Contact forces on a line: energy bounds for AAABBB with masses 4 : 1

Particles on a continuous line, at zero total momentum, have H = Σpᵢ²/2mᵢ − Σgᵢⱼ δ(xᵢ − xⱼ), with ħ = 1, masses m_A = 4 and m_B = 1, and couplings g_AA = 1, g_AB = 3 and g_BB = 3. Like particles are bosons. Bound the bottom E of the spectrum of AAABBB, and test its stability.

Bounds given as decimals are rounded outwards (lower ones down, upper ones up), and decimal values of ε down. Percentages come from the printed numbers.

Pairs. If the kinetic energy is shared out as Σaᵢⱼpᵢⱼ², with pᵢⱼ conjugate to xᵢ − xⱼ, each attractive pair contributes at least −g²/4a. With μ the reduced mass, the naive a = 1/(10μ) drops the pairs' overall motion, and Hall and Post's a = (mᵢ + mⱼ)/(2μΣm) does not. Their optimized version also mixes spectators' momenta into each pᵢⱼ (particles are numbered alphabetically). Percentages are gaps to the best upper bound, relative to its size.
The attractive pairs AA, AB and BB get a = (1/20, 1/8, 1/5) and E ≥ 3 × (−5) + 9 × (−18) + 3 × (−45/4) = −843/4 (111%), or a = (2/15, 5/24, 2/15) and E ≥ 3 × (−15/8) + 9 × (−54/5) + 3 × (−135/8) = −3069/20 (53%). With p₁₂ = (p₁ − p₂)/2, p₁₄ = (p₁ − p₄)/2 + (9/58)(p₂ + p₃) + (5/29)(p₅ + p₆) and p₄₅ = (p₄ − p₅)/2, the shares can be a = (0.06037, 0.2234, 0.2624), rounded down, and E ≥ −128.8 (29%).

Orderings. Cut space into the orderings of the particles, and split each contact's g into shares y and y′ for the two orderings that meet there. In one ordering, give the particles numbers u that step up by y from left to right. Completing the squares |∂ᵢΨ + 2mᵢuᵢΨ|², with Σmu shifted to 0, absorbs those shares and leaves the energy ε = −2[Σmu² − (Σmu)²/Σm], so E ≥ min ε. One choice is y = g/2. Another is Barta's, 2mᵢuᵢ = −∂ᵢ ln ψ for ψ = exp(−Σκᵢⱼ|xᵢ − xⱼ|) with κ = μg, and then ε is ψ's local energy. Mirror images are counted together.
Here κ = 2 (AA), 12/5 (AB) and 3/2 (BB).
ordering | ε for y = g/2 | 2mu from ψ | its ε
AAABBB | −359/5 | −56/5, −36/5, −16/5, 21/5, 36/5, 51/5 | −551/5
AABABB | −1897/15 | −56/5, −36/5, −3/5, 8/5, 36/5, 51/5 | −503/5
AABBAB | −2473/15 | −56/5, −36/5, −3/5, 12/5, 32/5, 51/5 | −2059/25
AABBBA | −3373/15 | −56/5, −36/5, −3/5, 12/5, 27/5, 56/5 | −1387/25
ABAABB | −531/5 | −56/5, −27/5, −12/5, 8/5, 36/5, 51/5 | −2731/25
ABABAB | −954/5 | −56/5, −27/5, −12/5, 12/5, 32/5, 51/5 | −91
ABABBA | −1251/5 | −56/5, −27/5, −12/5, 12/5, 27/5, 56/5 | −1603/25
ABBAAB | −2233/15 | −56/5, −27/5, −12/5, 12/5, 32/5, 51/5 | −91
BAAABB | −643/15 | −51/5, −32/5, −12/5, 8/5, 36/5, 51/5 | −3403/25
BAABAB | −1513/15 | −51/5, −32/5, −12/5, 12/5, 32/5, 51/5 | −2947/25
Halving is limited by ABABBA, where u = (0, 3/2, 3, 9/2, 6, 15/2) and E ≥ −2[639/2 − 54²/15] = −1251/5 (150%). Barta's choice is limited by BAAABB, and gives E ≥ −3403/25 (36%).

Best shares. Maximizing min ε, with y + y′ ≥ g at each contact, is a convex problem, whose solution is rounded here. The last column compares its multipliers with the orderings' probabilities in the best one-term trial state, each rounded so that they add up to 1.
ordering | y | ε | probability
AAABBB | 0.5, 0.5, 2.3, 1.5, 1.5 | −101.8 | 0.102 / 0.093
AABABB | 0.5, 0.93, 0.7, 2.8, 1.5 | −101.3 | 0.099 / 0.093
AABBAB | 0.5, 0.97, 1.5, 0.2, 3.34 | −101.6 | 0.077 / 0.083
AABBBA | 0.5, 1, 1.5, 1.5, −0.34 | −101.6 | 0.040 / 0.055
ABAABB | −0.4, 2.07, 0.5, 2.83, 1.5 | −101.5 | 0.112 / 0.109
ABABAB | −0.39, 2.03, 1.45, 0.17, 3.35 | −101.9 | 0.090 / 0.097
ABABBA | −0.39, 2, 1.5, 1.5, −0.35 | −101.6 | 0.047 / 0.064
ABBAAB | −0.36, 1.5, 1.55, 0.5, 3.39 | −101.7 | 0.086 / 0.097
BAAABB | 3.4, 0.5, 0.5, 2.86, 1.5 | −101.8 | 0.189 / 0.164
BAABAB | 3.39, 0.5, 1.5, 0.14, 3.36 | −101.5 | 0.158 / 0.145
So E ≥ −101.9, and with six decimals in y, E ≥ −101.6 (1.5%, 0.1 s).

Upper bounds. The state exp(−Σ c × gap between neighbours) is continuous if each rate c depends only on the two groups that the gap separates, and an ordering then has weight Π1/c, as does its mirror image.
Barta's ψ has c = 56/5 (A|AABBB), 51/5 (B|AAABB), 92/5 (AA|ABBB), 83/5 (AB|AABB), 87/5 (BB|AAAB), 108/5 (AAA|BBB) and 19 (AAB|ABB), and the weighted mean of its ε gives E ≤ −96.9. Rates (14, 9.3, 21, 18, 16, 21, 21) give −99.4, and a sum of six such terms gives −100.1 (3.0 s).

Result. The same method bounds the fragments, whose energies are the break-up thresholds. For the whole cluster, −101.6 ≤ E ≤ −100.1. The thresholds obey E(AABBB) ≥ −60.1, E(AAABB) ≥ −55.7, E(AABB) + E(AB) ≥ −33.9 and E(ABBB) + E(AA) ≥ −30.4, and the rest are no lower than the last, so AAABBB is stable by at least 40.